The best shape of cluster for the infinite-U Hubbard model on the anisotropic triangular lattice at n = 3/5

Spin-½ electrons move on an infinite two-dimensional lattice, and the operators c are projected so that no site is doubly occupied. The bond vectors, in the lattice basis, are of two types:
  α (sides): (1,0), (0,1), with t = 1
  β (one diagonal): (1,1), with t = 0.7
Each site has six bonds.

  H = −Σ_bonds t T_ij,

with T_ij = Σ_σ (c†_iσ c_jσ + h.c.) and n_i = n_i↑ + n_i↓. There are n = 3/5 electrons per site, and e is the ground-state energy per site.

Which of these clusters of six sites gives the highest lower bound on e? Sites are named by position, so 10 is the site at (1,0).
  (a) 00 01 12 23 34 45
  (b) 00 01 10 12 23 33
  (c) 01 02 10 11 20 22
  (d) 00 01 02 11 13 23
  (e) 00 11 12 22 23 34
  (f) 00 11 12 21 22 33
  (g) 00 01 02 11 12 22
  (h) 00 01 10 11 12 21
  (i) 00 01 02 10 11 12

Bounds are rounded outwards (lower ones down, upper ones up). Gaps come from the printed numbers.

Averaging a ground state over the lattice's symmetries keeps its energy and gives equivalent terms equal means. So if a cluster operator h has the same total coefficient, for each type of term, as one cell of H − μ Σ n_i, then e − 0.6μ = ⟨h⟩, which is at least the lowest level λ of h over all sectors of particle number and Sᶻ. Each bound has its own best μ, and a cluster's means refer to a mixture of the lowest states of h with the right density. A cell has two α bonds and one β bond, so with the sites numbered as listed, equal weights are:
cluster | bonds | shape | weight of a bond (α, β) | of a site
(a) | α 12, β 23 34 45 56 | path | 2, 1/4 | 1/6
(b) | α 12 13 56, β 24 45 | path | 2/3, 1/2 | 1/6
(c) | α 12 14 34 35, β 46 | tree | 1/2, 1 | 1/6
(d) | α 12 23 24 56, β 14 35 | triangle, three dangling sites | 1/2, 1/2 | 1/6
(e) | α 23 34 45, β 12 24 35 56 | two triangles, two dangling sites | 2/3, 1/4 | 1/6
(f) | α 23 24 35 45, β 12 25 56 | two triangles, two dangling sites | 1/2, 1/3 | 1/6
(g) | α 12 23 24 35 45 56, β 14 25 46 | four triangles | 1/3, 1/3 | 1/6
(h) | α 12 13 24 34 45 46, β 14 25 36 | four triangles | 1/3, 1/3 | 1/6
(i) | α 12 14 23 25 36 45 56, β 15 26 | four triangles | 2/7, 1/2 | 1/6

Upper bounds come from trial states. Uncorrelated sites, filled at random, have energy 0. A Fermi sea with one fixed spin direction on each site (a net spin of 0.30 per site) gives e ≤ −0.8037. Separate strips holding 5/6 of the bonds, in matrix-product states of bond dimension 120, give e ≤ −0.9299. A gap is the distance from a lower bound to −0.9299, relative to the energy 0.9299 gained over the uncorrelated sites.

Each bound is at its best μ. N lists the particle numbers in one optimal mixture, with uncertified probabilities.
cluster | equal weights | optimized weights | gap | N | seconds
(a) | −2.3337 | −1.9571 | 110% | 2 (0.045), 3 (0.349), 4 (0.566), 5 (0.040) | 0.4
(b) | −1.8193 | −1.7348 | 87% | 3 (0.40), 4 (0.60) | 0.4
(c) | −1.7196 | −1.6215 | 74% | 3 (0.40), 4 (0.60) | 0.2
(d) | −1.7017 | −1.6400 | 76% | 3 (0.40), 4 (0.60) | 0.2
(e) | −1.7135 | −1.6011 | 72% | 3 (0.40), 4 (0.60) | 0.2
(f) | −1.6174 | −1.4573 | 57% | 3 (0.40), 4 (0.60) | 0.2
(g) | −1.3984 | −1.3537 | 46% | 3 (0.40), 4 (0.60) | 0.2
(h) | −1.3895 | −1.3259 | 43% | 3 (0.40), 4 (0.60) | 0.2
(i) | −1.4555 | −1.4049 | 51% | 3 (0.40), 4 (0.60) | 0.1

Cluster (h) is best either way. Reweighting helps (a) most, by 0.3766.

The weights of (a), at μ = 3.06, round to
  h = −2 T_12 − 0.58 T_23 − 0.12 T_34 − 1.35 n_1 − 1.68 n_2 + 0.04 n_3 − 0.07 n_4.
With 0, 1, 2, … electrons the lowest levels are about 0.00, −3.57, −3.792, −3.795, −3.795, −3.795, −3.06. The proved minimum gives e ≥ −3.7952 + 3.06 × 0.6 = −1.9592. A separate certificate, not shown, has less rounded coefficients, and its own minimum over all particle numbers gives −1.9571.

The weights of (g), at μ = 1.25, round to
  h = −0.54(T_12 + T_56)/2 − 0.71(T_23 + T_35)/2 − 0.75(T_24 + T_45)/2 − 0.4(T_14 + T_46)/2 − 0.3 T_25 − 0.03(n_1 + n_6)/2 − 0.74(n_2 + n_5)/2 − 0.15 n_3 − 0.33 n_4.
The levels are about 0.00, −1.32, −2.057, −2.104, −2.103, −1.84, −1.25. The proved minimum gives e ≥ −2.1043 + 1.25 × 0.6 = −1.3543. A separate certificate with less rounded coefficients gives −1.3537.

For (h), at μ = 1.45, h is the sum over rows of the coefficient times the average of the operators.
operators | equal share | mean at equal shares (uncertified) | optimized coefficient, rounded
T_ij on α bonds, total −2:
  T_12, T_13 | 1/3 | 0.61 | −0.27
  T_24, T_34 | 1/3 | 0.49 | −0.86
  T_45, T_46 | 1/3 | 0.46 | −0.87
T_ij on β bonds, total −0.7:
  T_14 | 1/3 | 0.54 | −0.49
  T_25, T_36 | 2/3 | 0.48 | −0.21
n_i, total −1.45:
  n_1 | 1/6 | 0.50 | −0.27
  n_2, n_3 | 1/3 | 0.57 | −0.37
  n_4 | 1/6 | 0.51 | −0.61
  n_5, n_6 | 1/3 | 0.72 | −0.2
The levels are about 0.00, −1.50, −2.09, −2.195, −2.197, −2.14, −1.45. The proved minimum gives e ≥ −2.1969 + 1.45 × 0.6 = −1.3269. A separate certificate with less rounded coefficients gives −1.3259. Equal weights let ⟨n_5⟩ exceed ⟨n_1⟩ by 0.22, and the optimum brings both to about 0.60.

The gap 0.3960 of (h) splits among the terms of H by the difference of their uncertified means:
term | coefficient per site | mean in the bound | in the best trial state | part of the gap
T_ij on α bonds | −2 | 0.4750 | 0.3667 | 0.217
T_ij on β bonds | −0.7 | 0.5369 | 0.2809 | 0.179

Two shapes can share H, each adding its own λ. Pairing (h) with (a), (b), (c), (d), (e), (f), (g) or (i) gains nothing at this precision.

Result: −1.3259 ≤ e ≤ −0.9299, a gap of 43%. The lower bound comes from the separate certificate for cluster (h). The best mean-field energy found, −0.8037, is too high by 0.1262 to 0.5222.